Grand potential of free fermions on a three-dimensional net with coordination 6 at T = 1/4

The infinite net has sites A, B and C in each cell (r₁,r₂,r₃). The bonds are A–A(1,0,0), A–B(1,0,0), A–B(0,−1,0), A–C, A–C(0,0,−1), B–B(1,0,0), B–C, B–C(0,0,−1), C–C(1,0,0) and their translates, where a bare letter means cell 0. Spinless fermions hop with the one-particle matrix h, whose elements are −1 on every bond, with site energies −1 on A, B and 1 on C measured from the chemical potential. With Boltzmann's constant 1, bound W = −1/6 − T ln 2 − Ω, where Ω is the grand potential per site.

Bounds are rounded outwards (lower ones down, upper ones up), and the gaps between them come from the printed numbers.

Over h's eigenvalues ε, Ω = ⟨ε⟩/2 − T⟨ln 2cosh(ε/2T)⟩. So W is the mean of g(x) = (1/4) ln cosh(2√x) over the spectrum of x = h². As a sum of T ln(1 + x/ν²) over Matsubara frequencies ν, g has derivatives of alternating sign. The largest absolute row sum of h is 7, so x ≤ 49.

Summing the squares in a row of hᵏ gives the diagonal of h²ᵏ.
At A and B, h²: 7×1² = 7; h⁴: 7² + 4² + 2×3² + 9×2² + 10×1² = 129; h⁶: 22² + 2×20² + 2×18² + 16² + 15² + 9² + 8² + 5×6² + 4×5² + 6×4² + 15×3² + 4×2² + 18×1² = 3103.
At C, h²: 7×1² = 7; h⁴: 7² + 4×3² + 8×2² + 6×1² = 123; h⁶: 2×20² + 4×18² + 11² + 4×7² + 4×6² + 4×4² + 10×3² + 8×2² + 18×1² = 2761.

For k = 0, 1, …, the moments mₖ = ⟨xᵏ⟩ begin 1, 7, 127, 2989, 79583, 6874091/3, 69824197, 2223208687. The means of (49 − x)xᵏ begin 42, 216, 3234, 66878, 4824610/3, 127357868/3.

A Gauss, Radau or Lobatto rule replaces the spectrum by a few weighted nodes with the same moments up to order K, fixing none, one or both ends of x's range as nodes. The others are the roots of a polynomial that is orthogonal under the weight which vanishes at those ends. The rule integrates a Hermite interpolant of g, whose remainder has one sign, so rules with a node at 0 give lower bounds and the others upper bounds.
K = 1: Lobatto gives (6/7) g(0) + (1/7) g(49), so W ≥ 0.475.
   Gauss gives g(7), so W ≤ 1.150.
K = 2: Radau gives (78/127) g(0) + (49/127) g(127/7), so W ≥ 0.754.
   Radau gives (294/307) g(36/7) + (13/307) g(49) ≈ 0.920 + 0.141, so W ≤ 1.061.
K = 3: Lobatto gives 0.5627 g(0) + 0.4240 g(539/36) + 0.01331 g(49) ≈ 0 + 0.747 + 0.044, so W ≥ 0.791.
   Gauss, from the roots of 13x² − 350x + 799, gives 0.79523 g(2.5184) + 0.2048 g(24.40) ≈ 0.494 + 0.470, so W ≤ 0.964.
K = 4: Radau, from the roots of 2397x² − 88739x + 586460, gives 0.45989 g(0) + 0.42148 g(8.6124) + 0.11863 g(28.409) ≈ 0 + 0.545 + 0.296, so W ≥ 0.841.
   Radau, from the roots of 7431x² − 175861x + 332241, gives 0.7541 g(2.070) + 0.2412 g(21.60) + 0.004704 g(49) ≈ 0.412 + 0.519 + 0.016, so W ≤ 0.947.
K = 5: Lobatto, from the roots of 47463x² − 1560577x + 8669794, gives 0.42498 g(0) + 0.42095 g(7.080) + 0.15214 g(25.80) + 0.0019286 g(49) ≈ 0 + 0.487 + 0.360 + 0.006, so W ≥ 0.853.
   Gauss, from the roots of 134853x³ − 6482833x² + 73121440x − 91605906, gives 0.671716 g(1.428) + 0.261876 g(15.056) + 0.0664076 g(31.59) ≈ 0.2864 + 0.4627 + 0.1751, so W ≤ 0.925.

Gaps are relative to the last row's midpoint, W ≈ 0.895, and some odd K are skipped.
K | W ≥ | W ≤ | gap/W
6 | 0.870 | 0.918 | 5.4%
7 | 0.875 | 0.909 | 3.8%
8 | 0.883 | 0.907 | 2.7%
10 | 0.889 | 0.902 | 1.5%
12 | 0.8923 | 0.8986 | 0.70%
14 | 0.8937 | 0.8972 | 0.39%
These rules and 14 exact moments took 0.4 s. The high-temperature series begins 7/2 − 127/3 + 47824/45 − 1546184/45 ≈ −33336, with growing terms. At K = 8, knowing only x ≤ 98 gives W ≤ 0.908, and having no ceiling W ≤ 0.909, which multiply the gap by 1.0 and 1.1.

Now reverse the hopping's sign on the bonds A–C and C–C(1,0,0) and their translates.
At A and B, h²: 7×1² = 7; h⁴: 7² + 8×2² + 12×1² = 93; h⁶: 2×16² + 15² + 2×14² + 10² + 8² + 4×6² + 13×3² + 6×2² + 25×1² = 1603.
At C, h²: 7×1² = 7; h⁴: 7² + 2×2² + 10×1² = 67; h⁶: 11² + 4×10² + 2×8² + 4×3² + 8×2² + 28×1² = 745.
The moments become 1, 7, 253/3, 1317, 73565/3, 1534291/3, …, first differing at m₂. With the same K for both models, it takes K = 4 to prove that this lowers Ω, by W ≥ 0.981 against the old bound, W ≤ 0.947.